Two-electron density-matrix bounds for H₂SiCH with Si–C at 2.1 Å, (7e, 7o)

The model geometry is planar Cs, with these bond lengths in Å: Si–C 1.77; C–H1 1.10; Si–H2 1.51; Si–H3 1.49. Angles: H2–Si–C 135°, H3–Si–C 117°, H1–C–Si 116°. Dihedral: H2–Si–C–H1 0°. From there Si–C is set to 2.1 Å, the pieces moving rigidly. H is the Coulomb Hamiltonian of 7 electrons in the 7 natural orbitals of a ²A′ CASSCF/cc-pVDZ solution, with 8 inner orbitals (7 a′, 1 a″) kept full. This finite model is defined by its integrals in double precision, and its lower bounds say nothing about the continuum.

Orbitals (Cs labels; main atomic weights):
1 (a′): σ(Si–H3); H3 1s 51%, Si 3p 26%
2 (a′): σ(Si–C); C 2p 36%, Si 3p 29%, C 2s 19%
3 (a″): π(Si–C); C 2p 52%, Si 3p 47%
4 (a′): on C; C 2p 74%, C 2s 20%
5 (a″): π*(Si–C); Si 3p 53%, C 2p 47%
6 (a′): σ*(Si–C); C 2p 32%, Si 3s 30%, Si 3p 17%
7 (a′): σ*(Si–H3); Si 3p 47%, H3 1s 37%

The determinant Φ with occupations |2221000⟩ and unpaired spins up lies at −328.3222 hartree. E is H's lowest doublet eigenvalue, in millihartree (mEh) from there, and −E will be called the correlation energy. How closely does each positivity condition bound E, and what does it forbid?

Energy bounds are rounded outwards (lower ones down, upper ones up). The gaps and percentages that follow come from the printed numbers, and are rounded down where marked ≥.

⟨H⟩ is linear in the one- and two-electron density matrices (the moments), so its minimum under conditions that every state obeys is a lower bound, here certified in interval arithmetic. The minimizing moments are called the optimum. With annihilators a, occupations n = a†a and their total N, ⟨B†B⟩ ≥ 0 for any linear combination B of monomials aa (D), a†a† (Q) or a†a (G). For aaa (T1) or a†aa (T2), the three-electron terms cancel in ⟨B†B + BB†⟩ ≥ 0. With S_z = S = 1/2, the sum rules are ⟨X(N↑ − 4)⟩ = ⟨X(N↓ − 3)⟩ = ⟨XS₊⟩ = 0 for X = 1 or a†a. They fix 6 ↑↑, 12 ↑↓ and 3 ↓↓ electron pairs, and 3, 12 and 6 hole pairs. The 923 distinct moments fill blocks of these sizes.
operators | A′ | A″
D, Q, ΔS_z = 0 | 29 | 20
D, Q, ΔS_z = ±1 | 11 | 10
G, ΔS_z = 0 | 58 | 40
G, ΔS_z = ±1 | 29 | 20
T1, ΔS_z = ±1/2 | 75 | 72
T1, ΔS_z = ±3/2 | 15 | 20
T2, ΔS_z = ±1/2 | 260 | 230
T2, ΔS_z = ±3/2 | 75 | 72

H couples Φ by V = 125 mEh to a function with occupations |2201200⟩ that lies Δ = 278 above it, so those two alone reach about Δ/2 − √(V² + Δ²/4) = −48. Full CI (404 ²A′ functions) gives a state Ψ with the leading weights |2221000⟩ 0.796, |2201200⟩ 0.090, |2211100⟩ 0.058, |2111110⟩ 0.019, |2021020⟩ 0.0085, |0221002⟩ 0.0042 and occupations 1.978, 1.943, 1.721, 1.002, 0.277, 0.060, 0.019. Ψ proves E ≤ −107.423 and is numerically exact, so a lower bound's gap to that is its own slack. Among cheaper upper bounds, CISD (89 functions) gives −98.6, CISDT (239 functions) gives −100.7 and CISDTQ (361 functions) gives −107.297, with excitations counted by orbital occupations.

In the ladder, Pauli caps each spin orbital at one electron. An eigenvalue is the least value of a condition's mean square over B with coefficients of norm 1, and the last column has those below −10⁻⁵ of the next two conditions, at each optimum.
conditions | E ≥ | gap | gap over −E | seconds | eigenvalues
D | −3249 | 3141.577 | 2924% | 0.4 | Q −2.5, G −8.9
D+Pauli | −2157 | 2049.577 | 1908% | 0.4 | Q −1.0, G −4.2
DQ | −748 | 640.577 | 596% | 0.3 | G −1.6, T1 −0.48
DG | −120.40 | 12.977 | 12% | 0.5 | Q −0.037, T1 −0.035
DQG | −116.38 | 8.957 | 8.3% | 0.6 | T1 −0.011, T2 −0.016
DQG+T1 | −110.24 | 2.817 | 2.6% | 1 | T2 −0.0039
DQG+T2 | −107.938 | 0.515 | 0.48% | 6.3 | T1 −0.00009
DQG+T1+T2 | −107.931 | 0.508 | 0.47% | 6.6 | –

D alone lets orbital 1 [σ(Si–H3)] hold 3.35 electrons, and Pauli closes 35% of the D gap.

The D+Pauli optimum violates Q, for example on orbital 1 [σ(Si–H3)]. For B = a†₁↑a†₁↓, B†B = (1−n₁↑)(1−n₁↓) = 1 − n₁↑ − n₁↓ + n₁↑n₁↓ has the mean 0.009 in Ψ, but −0.916 in that optimum. In all, Q closes 69% of the D+Pauli gap. Imposing this inequality alone gives E ≥ −1808, or 25% of the gain from Q.

The DQ optimum violates G, for example on orbitals 3 [π(Si–C)], 4 [on C] and 5 [π*(Si–C)]. Take B₁ = a†₄↑a₃↓ and B₂ = a†₄↑a₅↓.
rounded mean of | Ψ | DQ
B₁†B₁ = n₃↓(1−n₄↑) = n₃↓ − n₃↓n₄↑ | 0.002 | 0.066
B₂†B₂ = (1−n₄↑)n₅↓ = n₅↓ − n₄↑n₅↓ | 0.002 | 0.056
B₁†B₂ = (1 − n₄↑)a†₃↓a₅↓ | 0.000 | 0.389
In the last column the cross term's size exceeds the Cauchy–Schwarz limit √(0.066×0.056) = 0.061. For B = B₁ − B₂, ⟨B†B⟩ = 0.066 + 0.056 − 2×0.389 = −0.656, against 0.004 in Ψ. In all, G closes 99% of the DQ gap. Imposing this 2×2 block alone gives E ≥ −746, or 0.3% of the gain from G. All of G on these 3 orbitals gives E ≥ −725, or 3.6% of that gain.

The DG optimum violates Q, for example on orbitals 2 [σ(Si–C)], 3 [π(Si–C)], 5 [π*(Si–C)] and 6 [σ*(Si–C)]. Take B₁ = a†₆↑a†₆↓, B₂ = a†₅↑a†₅↓, B₃ = a†₃↑a†₃↓ and B₄ = a†₂↑a†₂↓.
rounded mean of | Ψ | DG
B₁†B₁ = (1−n₆↑)(1−n₆↓) = 1 − n₆↑ − n₆↓ + n₆↑n₆↓ | 0.955 | 0.949
B₂†B₂ = (1−n₅↑)(1−n₅↓) = 1 − n₅↑ − n₅↓ + n₅↑n₅↓ | 0.818 | 0.815
B₃†B₃ = (1−n₃↑)(1−n₃↓) = 1 − n₃↑ − n₃↓ + n₃↑n₃↓ | 0.096 | 0.095
B₄†B₄ = (1−n₂↑)(1−n₂↓) = 1 − n₂↑ − n₂↓ + n₂↑n₂↓ | 0.015 | 0.019
B₁†B₂ = a₆↓a₆↑a†₅↑a†₅↓ = a†₅↑a†₅↓a₆↓a₆↑ | 0.010 | 0.026
B₁†B₃ = a₆↓a₆↑a†₃↑a†₃↓ = a†₃↑a†₃↓a₆↓a₆↑ | −0.027 | −0.056
B₁†B₄ = a₆↓a₆↑a†₂↑a†₂↓ = a†₂↑a†₂↓a₆↓a₆↑ | −0.106 | −0.133
B₂†B₃ = a₅↓a₅↑a†₃↑a†₃↓ = a†₃↑a†₃↓a₅↓a₅↑ | −0.277 | −0.270
B₂†B₄ = a₅↓a₅↑a†₂↑a†₂↓ = a†₂↑a†₂↓a₅↓a₅↑ | −0.012 | −0.030
B₃†B₄ = a₃↓a₃↑a†₂↑a†₂↓ = a†₂↑a†₂↓a₃↓a₃↑ | 0.007 | −0.007
For B = B₁ + B₂ + 4B₃ + 4B₄, the last column gives ⟨B†B⟩ = 0.949 + 0.815 + 16×0.095 + 16×0.019 + 2×0.026 − 8×0.056 − 8×0.133 − 8×0.270 − 8×0.030 − 32×0.007 = −0.496, against 0.417 in Ψ. In all, Q closes 31% of the DG gap. Imposing this 4×4 block alone gives E ≥ −119.91, or 12% of the gain from Q. All of Q on these 4 orbitals gives E ≥ −119.71, or 17% of that gain.

The DQG optimum violates T1, for example on orbitals 2 [σ(Si–C)], 4 [on C] and 6 [σ*(Si–C)]. Take B₁ = a₆↓a₆↑a₄↑ and B₂ = a₆↑a₄↓a₂↑ (braces are anticommutators).
rounded mean of | Ψ | DQG
{B₁†, B₁} = n₄↑n₆↑n₆↓ + (1−n₄↑)(1−n₆↑)(1−n₆↓) = 1 − n₄↑ − n₆↑ − n₆↓ + n₄↑n₆↑ + n₄↑n₆↓ + n₆↑n₆↓ | 0.0527 | 0.0552
{B₂†, B₂} = n₂↑n₄↓n₆↑ + (1−n₂↑)(1−n₄↓)(1−n₆↑) | 0.0057 | 0.0001
{B₁†, B₂} = −[n₆↑ + (1−n₆↑)]a†₄↑a†₆↓a₄↓a₂↑ = −a†₄↑a†₆↓a₄↓a₂↑ | −0.0136 | −0.0147
In the last column the cross term's size exceeds the Cauchy–Schwarz limit √(0.0552×0.0001) = 0.0023. For B = B₁ + 3B₂, ⟨B†B + BB†⟩ = 0.0552 + 9×0.0001 − 6×0.0147 = −0.0321, against 0.0224 in Ψ. In all, T1 closes 69% of the DQG gap. Imposing this 2×2 block alone gives E ≥ −116.36, or 0.3% of the gain from T1. All of T1 on these 3 orbitals gives E ≥ −116.34, or 0.7% of that gain.

The DQG optimum violates T2, for example on orbitals 1 [σ(Si–H3)] and 4 [on C]. For B = a†₁↓a₄↑a₁↑, {B†, B} = n₁↑(1−n₁↓)n₄↑ + (1−n₁↑)n₁↓(1−n₄↑) = n₁↓ − n₁↑n₁↓ + n₁↑n₄↑ − n₁↓n₄↑ has the mean 0.001 in Ψ, but −0.003 in that optimum. In all, T2 closes 94% of the DQG gap. Imposing this inequality alone gives E ≥ −116.36, or 0.2% of the gain from T2. All of T2 on these 2 orbitals gives E ≥ −116.36, or 0.2% of that gain.

The DQG+T1 optimum violates T2, for example on orbitals 1 [σ(Si–H3)], 2 [σ(Si–C)], 4 [on C], 6 [σ*(Si–C)] and 7 [σ*(Si–H3)]. Take B₁ = a†₄↓a₆↑a₁↑, B₂ = a†₄↓a₇↑a₂↑ and B₃ = a†₄↓a₇↑a₁↑.
rounded mean of | Ψ | DQG+T1
{B₁†, B₁} = n₁↑(1−n₄↓)n₆↑ + (1−n₁↑)n₄↓(1−n₆↑) = n₄↓ − n₁↑n₄↓ + n₁↑n₆↑ − n₄↓n₆↑ | 0.02542 | 0.02675
{B₂†, B₂} = n₂↑(1−n₄↓)n₇↑ + (1−n₂↑)n₄↓(1−n₇↑) | 0.01077 | 0.00767
{B₃†, B₃} = n₁↑(1−n₄↓)n₇↑ + (1−n₁↑)n₄↓(1−n₇↑) | 0.00193 | 0.00126
{B₁†, B₂} = [(1−n₄↓) + n₄↓]a†₁↑a†₆↑a₇↑a₂↑ = a†₁↑a†₆↑a₇↑a₂↑ | 0.00012 | 0.00062
{B₁†, B₃} = [n₁↑(1−n₄↓) − (1−n₁↑)n₄↓]a†₆↑a₇↑ = (n₁↑ − n₄↓)a†₆↑a₇↑ | −0.00478 | −0.00576
{B₂†, B₃} = [(1−n₄↓)n₇↑ − n₄↓(1−n₇↑)]a†₂↑a₁↑ = −(n₄↓ − n₇↑)a†₂↑a₁↑ | −0.00227 | −0.00143
For B = B₁ + B₂ + 5B₃, the last column gives ⟨B†B + BB†⟩ = 0.02675 + 0.00767 + 25×0.00126 + 2×0.00062 − 10×0.00576 − 10×0.00143 = −0.00474, against 0.01418 in Ψ. In all, T2 closes 82% of the DQG+T1 gap. Imposing this 3×3 block alone gains next to nothing. All of T2 on these 5 orbitals gives E ≥ −110.08, or 6.9% of the gain from T2.

The optima's moments, here and above, are uncertified. In this selection, n with no arrow counts both spins, and S is an orbital's spin.
rounded mean of | Ψ | DQG+T1+T2 | DQG+T1 | DQG | DQ
n₁ | 1.978 | 1.977 | 1.975 | 1.972 | 1.392
n₂ | 1.943 | 1.941 | 1.940 | 1.936 | 1.283
n₃ | 1.721 | 1.721 | 1.716 | 1.703 | 1.096
n₄ | 1.002 | 1.003 | 1.006 | 1.015 | 1.020
n₅ | 0.277 | 0.277 | 0.278 | 0.282 | 0.903
n₆ | 0.060 | 0.062 | 0.066 | 0.069 | 0.753
n₇ | 0.019 | 0.019 | 0.019 | 0.023 | 0.552
a†₅↑a†₅↓a₃↓a₃↑ | −0.277 | −0.276 | −0.275 | −0.274 | −0.175
a†₆↑a†₆↓a₂↓a₂↑ | −0.106 | −0.108 | −0.110 | −0.121 | −0.146
a†₇↑a†₇↓a₁↓a₁↑ | −0.072 | −0.072 | −0.073 | −0.080 | −0.044
S₃·S₄ | −0.030 | −0.030 | −0.030 | −0.032 | −0.229
S₄·S₅ | −0.030 | −0.030 | −0.030 | −0.033 | −0.081

So −107.931 ≤ E ≤ −107.423. CISD provably holds at least 98.6/116.38 ≥ 84.7% of the correlation energy by DQG, and 98.6/107.931 ≥ 91.3% by DQG+T1+T2.